Necessary and sufficient conditions for the well e^(−r) + e^(−6r) to bind

In the continuum in three dimensions, H = −∇² − g v(r) (ħ = 1, mass ½), with v(r) = e^(−r) + e^(−6r). For angular momenta ℓ = 0, 1, 2, 4, 5, 7 and 15, bound the coupling at which the first bound state appears.

Bounds and their coefficients are rounded outwards (lower bounds down, sufficient couplings up). The table of lower bounds and the errors come from the printed numbers.

With t = ln r and λ = ℓ + ½, a sector binds exactly when some w(t), which stands for √r times the radial function, has ∫(w′² + λ²w²) dt < g∫q w² dt, where q = r²v. Hölder's inequality and the sharp Sobolev inequality on the line then require g^p I(p) ≥ C(2λ)^(2p−1), with I(p) = ∫q^p dt and C = p^p Γ(p)²/((p − 1)^(p−1) Γ(2p)) (Glaser–Martin–Grosse–Thirring). p = 1 is Bargmann's condition.

I(1) = ∫ [r e^(−r) + r e^(−6r)] dr = 1 + 1/36 = 37/36 ≈ 1.02778, so g ≥ 72λ/37
I(5/4) = ∫ r^(3/2) (e^(−r) + e^(−6r))^(5/4) dr ≈ 0.778423, so g ≥ 3.1505λ^(6/5)
I(3/2) = ∫ r²(e^(−r) + e^(−6r))^(3/2) dr ≈ 0.603986, so g ≥ 3.5740λ^(4/3)
I(2) = ∫ [r³e^(−2r) + 2r³e^(−7r) + r³e^(−12r)] dr = 3/8 + 12/2401 + 1/3456 = 3155569/8297856 ≈ 0.380287, so g ≥ 3.7449λ^(3/2)
I(3) = ∫ [r⁵e^(−3r) + 3r⁵e^(−8r) + 3r⁵e^(−13r) + r⁵e^(−18r)] dr = 40/243 + 45/32768 + 360/4826809 + 5/1417176 ≈ 0.166060, so g ≥ 3.5130λ^(5/3)
I(4) = ∫ [r⁷e^(−4r) + 4r⁷e^(−9r) + 6r⁷e^(−14r) + 4r⁷e^(−19r) + r⁷e^(−24r)] dr ≈ 0.0773943, so g ≥ 3.2532λ^(7/4)
I(6) = ∫ [r¹¹e^(−6r) + 6r¹¹e^(−11r) + 15r¹¹e^(−16r) + 20r¹¹e^(−21r) + 15r¹¹e^(−26r) + 6r¹¹e^(−31r) + r¹¹e^(−36r)] dr ≈ 0.0184161, so g ≥ 2.9033λ^(11/6)
p → ∞ is Hardy's bound. q peaks at r ≈ 2.00, where dq/dr = (2r − r²)e^(−r) + (2r − 6r²)e^(−6r) vanishes, and q ≤ 0.54137 gives g ≥ 1.8471λ².

The resulting lower bounds on g are:
ℓ | p = 1 | 5/4 | 3/2 | 2 | 3 | 4 | 6 | ∞
0 | 0.972 | 1.371 | 1.4183 | 1.32 | 1.10 | 0.967 | 0.814 | 0.461
1 | 2.91 | 5.12 | 6.13 | 6.87 | 6.90 | 6.61 | 6.10 | 4.15
2 | 4.86 | 9.46 | 12.1 | 14.8 | 16.17 | 16.16 | 15.57 | 11.5
4 | 8.75 | 19.1 | 26.5 | 35.7 | 43.0 | 45.23 | 45.75 | 37.4
5 | 10.7 | 24.3 | 34.6 | 48.3 | 60.2 | 64.2 | 66.103 | 55.8
7 | 14.5 | 35.3 | 52.4 | 76.9 | 100 | 110.5 | 116.7 | 103
15 | 30.1 | 84.4 | 138 | 228 | 338 | 393 | 441 | 443

As v never rises, the s wave also needs √g ∫√v dr ≥ π/2 (Calogero–Cohn), and ∫√v dr ≈ 2.08180 gives g ≥ 0.56. Martin's s-wave condition is g² ∫v dr ∫r²v dr ≥ 1. Here ∫v dr = 1 + 1/6 = 7/6 ≈ 1.16667 and ∫r²v dr = 2 + 1/108 = 217/108 ≈ 2.00926, so g ≥ 0.65.

Any trial w gives a sufficient coupling, the left side's integral over the right's. Calogero's has a kink at r = R, and the Sobolev optimizers are smooth.
ℓ = 0: √min(r/R, R/r) with R = 1.8 gives 1/0.60199, or 1.67. √sech(ln(r/1.7)) gives (3π/8)/0.823569, or 1.4305.
ℓ = 1: min(r/R, R/r)^(3/2) with R = 1.9 gives 3/0.30913, or 9.71. sech(3 ln(r/1.8)/2) gives 4/0.563442, or 7.100.
ℓ = 2: min(r/R, R/r)^(5/2) with R = 1.9 gives 5/0.20223, or 24.8. sech²(5 ln(r/1.9)/4) gives 8/0.489592, or 16.341.
ℓ = 4: min(r/R, R/r)^(9/2) with R = 2 gives 9/0.11752, or 76.6. sech⁵(9 ln(r/1.9)/10) gives (1536/77)/0.434265, or 45.936.
ℓ = 5: min(r/R, R/r)^(11/2) with R = 2 gives 11/0.096873, or 113.6. sech⁵(11 ln(r/1.9)/10) gives (512/21)/0.368147, or 66.227.
ℓ = 7: min(r/R, R/r)^(15/2) with R = 2 gives 15/0.071556, or 210. sech⁸(15 ln(r/1.9)/16) gives (98304/2431)/0.342682, or 118.004.
ℓ = 15: min(r/R, R/r)^(31/2) with R = 2 gives 31/0.034855, or 890. sech⁸(31 ln(r/2)/16) gives (1015808/12155)/0.174779, or 478.2.

A validated node count gives the true thresholds, and relative errors are measured from the middle of its interval. The table has them for the better upper bound and for the best finite p above. Its last columns share out the latter's loss, unless that is negligible, between the two inequalities, in the true state (uncertified).
ℓ | between | upper bound's error | p | its error | Hölder's share | Sobolev's
0 | 1.42832 and 1.42833 | 0.15% | 3/2 | 0.70% | 84% | 16%
1 | 7.0212 and 7.0213 | 1.1% | 3 | 1.7% | 63% | 37%
2 | 16.2820 and 16.2821 | 0.36% | 3 | 0.69% | 66% | 34%
4 | 45.8573 and 45.8574 | 0.17% | 6 | 0.23% | 60% | 40%
5 | 66.1805 and 66.1806 | 0.070% | 6 | 0.12% | 67% | 33%
7 | 117.9054 and 117.9055 | 0.084% | 6 | 1.0% | 54% | 46%
15 | 472.55 and 472.56 | 1.2% | 6 | 6.7% | 53% | 47%